Josephson array at offset charge 1/2 on the chain: moment bootstrap

On the infinite chain, each site has a phase θ and an integer charge n = −i∂/∂θ. A site has 2 neighbours. With ν = n − 1/2 and θ_ij = θ_i − θ_j,
H = ½ Σ ν_i² − (1/3) Σ_⟨ij⟩ cos θ_ij.
Bound the ground-state energy per site, e.

Bounds and proved ranges are rounded outwards (lower ends down, upper ends up). Gaps come from the rounded bounds.

A first lower bound is an uncertainty relation. Let C + iS = (1/3) Σ_j exp i(θ − θ_j) around a site, so that C² + S² ≤ 4/9. For A = ν − i(2/3)S, A†A ≥ 0 reads ν² ≥ (2/3)C − (4/9)S². A site's energy is at least ½ν² − ½C ≥ (2/9)C² − (1/6)C − 8/81, so e ≥ −0.131. Using instead ν² ≥ 1/4 and C ≤ 2/3 gives −5/24.

Trial states give the upper bounds 0.0118 from a mean-field product with ⟨n⟩ = 0.50 and |⟨exp iθ⟩| = 0.65; −0.0047 from a product of clusters of 4 sites; −0.0079, −0.0128, −0.0134 and −0.0135 from matrix-product states of bond dimension 2, 4, 8 and 12.

The bootstrap works with the moments of a large periodic lattice's ground state, which stays a ground state when averaged over the space group, complex conjugation, the global phase and (θ, ν) → (−θ, −ν). Let 1 be a neighbour of site 0, with a prime for another such neighbour, and average over the choices. Products are Weyl-ordered. Then
e = ½⟨ν²⟩ − (1/3)⟨cos(θ₀ − θ₁)⟩.
Minimizing this under constraints that the ground state obeys gives a lower bound. For any operators O, the matrix ⟨O†O′⟩ is positive (positivity), and ⟨[H, O]⟩ = 0 (stationarity). As no O can lower the energy, the matrix G(O, O′) = ½⟨O†[H, O′] + O′†[H, O]⟩ is positive too (stability). For example,
⟨[H, ν₀ exp i(θ₀ − θ₁)]⟩ = −1/6 − (1/6)⟨cos(θ₁ − θ₁′)⟩ − ⟨ν₀ν₁ cos(θ₀ − θ₁)⟩ + ⟨ν₀² cos(θ₀ − θ₁)⟩ + (1/6)⟨cos(2θ₀ − 2θ₁)⟩ + (1/6)⟨cos(2θ₀ − θ₁ − θ₁′)⟩ = 0
G(ν, ν) = (1/3)⟨cos(θ₀ − θ₁)⟩
G(exp(iθ), exp(iθ)) = 1/2
G(ν exp(iθ), ν exp(iθ)) = 1/8 + (3/2)⟨ν²⟩ + (1/3)⟨cos(θ₀ − θ₁)⟩
G(exp(iθ), ν exp(iθ)) = 1/4 + ⟨ν²⟩

The first rung is positivity for the operators 1, ν₀, and ν_j and exp ±iθ_0j for the 2 neighbours j of site 0. Later rungs add stationarity and stability, which grow with the moments in use, and these groups of operators (not counting any that the first rung has):
phases (15 operators): exp iθ within seven steps
far (24 operators): ν and exp iθ_ij on bonds with an end within four steps
two-step (6 operators): exp iθ_ik for two-step paths ijk that contain site 0
doubles (18 operators): exp 2iθ_ij on bonds with an end within two steps, and exp ±i(θ_ji + θ_jk) for paths ijk that contain site 0
kicks (38 operators): exp iθ_i times 1, ν_i, ν_j or exp iθ_ij on the same bonds
currents (24 operators): ν_i exp ±iθ_ij there
integers: ⟨O†N(N − 1)O′⟩ is positive for phase factors O, as N = n₀ or n₀ + n_j is a whole number
Each dual certificate is checked in interval arithmetic. Its residual is controlled by a priori bounds from ⟨ν²⟩ ≤ 0.92, which holds because e is at most the energy of n = 0.

Each row keeps the earlier constraints. Where there was a choice, the first column shows the gap that each candidate would leave, and the best was taken. Gaps to −0.0135 are relative to the best trial state's gain over the state n = 0, which is 1/8 + 0.0135 = 0.1385.
gap if added | added | moments | largest matrix | e ≥ | gap | seconds (other candidates excluded)
– | first rung | 7 | 8 | −0.1116 | 71% | 0.01
phases 71%, far 63%, two-step 62%, doubles 51%, kicks 41%, currents 44%, integers 58%, stationarity 71%, stability 71% | kicks | 66 | 38 | −0.0702 | 41% | 0.04
phases 41%, far 41%, two-step 41%, doubles 41%, currents 41%, integers 21%, stationarity 40%, stability 40% | integers | 100 | 38 | −0.0422 | 21% | 0.06
phases 20%, far 21%, two-step 21%, doubles 21%, currents 14%, stationarity 16%, stability 14% | currents | 129 | 38 | −0.0322 | 14% | 0.07
phases 13%, far 14%, two-step 13%, doubles 13%, stationarity 13%, stability 13% | phases | 145 | 46 | −0.0314 | 13% | 0.07
far 13%, two-step 12%, doubles 13%, stationarity 13%, stability 13% | two-step | 175 | 46 | −0.0306 | 12% | 0.1
far 12%, doubles 12%, stationarity 12%, stability 12% | doubles | 206 | 56 | −0.0301 | 12% | 0.1
far 11%, stationarity 12%, stability 12% | far | 329 | 80 | −0.0290 | 11% | 0.2
stationarity 10%, stability 10% | stability | 668 | 80 | −0.0278 | 10% | 1
– | stationarity | 668 | 80 | −0.0269 | 9.7% | 1
The last rung has 63 stationarity equations. Its gap is 33% without integers, 13% without currents, 11% without doubles, 11% without far, 11% without two-step, 10% without stability, 10% without stationarity, 9.8% without kicks and still 9.7% without phases.

Some optimal moments of the first and last rungs follow. They are uncertified, and quantities at an optimum use their unrounded values. Extremizing a moment on the last rung, with the energy held below the best trial state's, proves a range for it. A dash marks a first-rung moment that isn't in e.
moment | first rung | last rung | proved range
⟨ν²⟩ | 0.127 | 0.292 | 0.274 to 0.340
⟨cos(θ₀ − θ₁)⟩ | 0.525 | 0.518 | 0.452 to 0.550
⟨ν₀ν₁⟩ | – | −0.09 | −0.16 to −0.004
⟨cos(2θ₀ − 2θ₁)⟩ | – | 0.056 | 0.014 to 0.102
At the last optimum, G(exp(iθ), ν exp(iθ))² ≤ G(exp(iθ), exp(iθ)) G(ν exp(iθ), ν exp(iθ)) reads 0.542² ≤ 0.500 × 0.735. In all, −0.0269 ≤ e ≤ −0.0135.

With kicks, integers, currents, phases and two-step added, at other Josephson couplings:
factor | e ≥ | trial state's e | ⟨ν²⟩
1/4 | 0.0909 | 0.0963 | 0.249 to 0.276
1/2 | 0.0535 | 0.0632 | 0.249 to 0.313
2 | −0.227 | −0.196 | 0.27 to 0.58
4 | −0.682 | −0.651 | 0.39 to 0.82